Handy–Bessis bounds for the well x⁸ + 0.1x⁶

A particle on the whole line has H = ½p² + V, with V = x⁸ + 0.1x⁶ and ħ = m = 1. Bound the lowest level, E₀.

Bounds, including derived ones, are rounded outwards (lower ones down, upper ones up). Widths come from the printed numbers.

The lowest state has no node, so μₜ = ∫xᵗψ dx are the moments of a positive measure. For a test function h, (H − E)h = R with
  R = −0.5h″ + (x⁸ + 0.1x⁶ − E)h.
At E = E₀, ∫Rψ dx = 0. Taking h = xᵗ for even t gives
  μₜ₊₈ + 0.1μₜ₊₆ − Eμₜ − 0.5t(t − 1)μₜ₋₂ = 0
With μ₀ = 1, in terms of E, μ₂, μ₄ and μ₆,
  μ₈ = E − 0.1μ₆
  μ₁₀ = 1 − 0.1E + Eμ₂ + 0.01μ₆
  μ₁₂ = −0.1 + 0.01E + 6μ₂ − 0.1Eμ₂ + Eμ₄ − 0.001μ₆
  μ₁₄ = (100 − 10E − 6000μ₂ + 100Eμ₂ + 150000μ₄ − 1000Eμ₄ + μ₆ + 10000Eμ₆)/10000
  μ₁₆ = (−100 + 10E + 100000E² + 6000μ₂ − 100Eμ₂ − 150000μ₄ + 1000Eμ₄ + 2799999μ₆ − 20000Eμ₆)/100000

Their Hankel matrix must be positive. For instance,
  μ₄μ₈ − μ₆² = Eμ₄ − 0.1μ₄μ₆ − μ₆² ≥ 0
  μ₆μ₁₀ − μ₈² = −E² + μ₆ + 0.1Eμ₆ + Eμ₂μ₆ ≥ 0
Where that fails, some h has R > 0, which the integral above forbids at E₀. At E = 0.5,
  h = x⁴ − 6x² + 9.5
  h″ = 12x² − 12
  R = x¹² − 5.9x¹⁰ + 8.9x⁸ + 0.95x⁶ − 0.5x⁴ − 3x² + 1.25
R is positive, with minimum 0.13 at x ≈ ±0.707. As h > 0 too, the local energy E + R/h exceeds E, and E₀ > 0.5 (Barta).
At E = 0.64,
  h = x⁶ + 2x⁴ − 25x² + 38
  h″ = 30x⁴ + 24x² − 50
  R = x¹⁴ + 2.1x¹² − 24.8x¹⁰ + 35.5x⁸ + 3.16x⁶ − 16.28x⁴ + 4x² + 0.68
R is positive, with minimum 0.48 at x ≈ ±0.690. Also h > 0, so E₀ > 0.64.
At E = 1,
  h = x⁶ − 10x⁴ + 40x² − 42
  h″ = 30x⁴ − 120x² + 80
  R = x¹⁴ − 9.9x¹² + 39x¹⁰ − 38x⁸ − 5.2x⁶ − 5x⁴ + 20x² + 2
R is positive, with minimum 2.0 at x = 0. Here h changes sign at x ≈ ±1.25. Kept only where h < 0, so that hR < 0, the test function is a trial state of energy below E, so E₀ < 1.
At E = 0.77,
  h = x⁸ − 5x⁶ − 5x⁴ + 60x² − 79.4
  h″ = 56x⁶ − 150x⁴ − 60x² + 120
  R = x¹⁶ − 4.9x¹⁴ − 5.5x¹² + 59.5x¹⁰ − 74.17x⁸ − 32.09x⁶ + 78.85x⁴ − 16.2x² + 1.138
R is positive, with minimum 0.26 at x ≈ ±0.336. Here h changes sign at x ≈ ±1.56, so E₀ < 0.77.
The table has the best bounds found as more moments are used, each with an exactly checked h. Diagonalization guides the search for E. The interval's width is relative to the first excitation energy, E₁ − E₀ ≈ 2.06.

moments up to | largest parity block | E₀ | width | seconds
x⁸ | 3 | ≥ −0.1 | — | 0.02
x¹⁰ | 3 | ≥ −0.1 | — | 0.02
x¹² | 4 | ≥ 0.54 | — | 0.02
x¹⁴ | 4 | [0.66, 0.89] | 0.11 | 0.02
x¹⁶ | 5 | [0.66, 0.758] | 0.048 | 0.02
x²⁰ | 6 | [0.710, 0.734] | 0.012 | 0.03
x²⁴ | 7 | [0.7121, 0.7173] | 0.0025 | 0.04
x²⁸ | 8 | [0.71649, 0.7173] | 3.9×10⁻⁴ | 0.05
x³² | 9 | [0.71654, 0.716668] | 6.2×10⁻⁵ | 0.06
x⁴⁰ | 11 | [0.7166304, 0.7166327] | 1.1×10⁻⁶ | 0.09

Any positive factor may multiply both the measure and the test function, which changes the recursion. With moments up to x¹⁴, and factors scaled to the diagonalized state's size:

factor | E₀ | width
exp(−0.4x²) | [0.65, 0.95] | 0.15
exp(−x²) | [0.54, 0.81] | 0.13
exp(−3x²) | [0.65, 1.09] | 0.21
exp(−0.4x⁴) | [0.52, 0.79] | 0.13
exp(−x⁴) | [−147.2, 0.85] | 72
exp(−2x⁴) | ≤ 1.09 | —

None of these factors narrows the interval.

E₀ is concave in the coefficient of x⁸ in V, with slope ⟨x⁸⟩. The same method gives E₀ ≥ 0.7027468 at 0.9 and E₀ ≥ 0.7294983 at 1.1. The chords to E₀ ≤ 0.7166327 at 1 put ⟨x⁸⟩ in [0.128, 0.139], and diagonalization gives 0.133.

Let E* be the lowest level for odd states. With test functions x h,
  R = −0.5h″ − x⁻¹h′ + (x⁸ + 0.1x⁶ − E)h
  μₜ₊₈ + 0.1μₜ₊₆ − Eμₜ − 0.5t(t + 1)μₜ₋₂ = 0
  μ₈ = E − 0.1μ₆
  μ₁₀ = 3 − 0.1E + Eμ₂ + 0.01μ₆
  μ₁₂ = −0.3 + 0.01E + 10μ₂ − 0.1Eμ₂ + Eμ₄ − 0.001μ₆
At E = 2.65,
  h = x¹⁰ − 10x⁸ + 20x⁶ + 120x⁴ − 545x² + 611
  h′ = 10x⁹ − 80x⁷ + 120x⁵ + 480x³ − 1090x
  h″ = 90x⁸ − 560x⁶ + 600x⁴ + 1440x² − 1090
  R = x¹⁸ − 9.9x¹⁶ + 19x¹⁴ + 122x¹² − 535.65x¹⁰ + 528x⁸ + 368.1x⁶ − 738x⁴ + 244.25x² + 15.85
R is positive, with minimum 2.4 at x ≈ ±0.878. Also h > 0, so E* > 2.65.
At E = 2.86,
  h = x⁸ − 2x⁶ − 24x⁴ + 99.6x² − 106.5
  h′ = 8x⁷ − 12x⁵ − 96x³ + 199.2x
  h″ = 56x⁶ − 60x⁴ − 288x² + 199.2
  R = x¹⁶ − 1.9x¹⁴ − 24.2x¹² + 97.2x¹⁰ − 99.4x⁸ − 40.93x⁶ + 110.64x⁴ − 44.856x² + 5.79
R is positive, with minimum 0.54 at x ≈ ±0.515. Here h changes sign at x ≈ ±1.56, so E* < 2.86.
Moments up to x⁴⁰ put E* in [2.7759403, 2.775949], and E* − E₀ in [2.0593076, 2.0593186].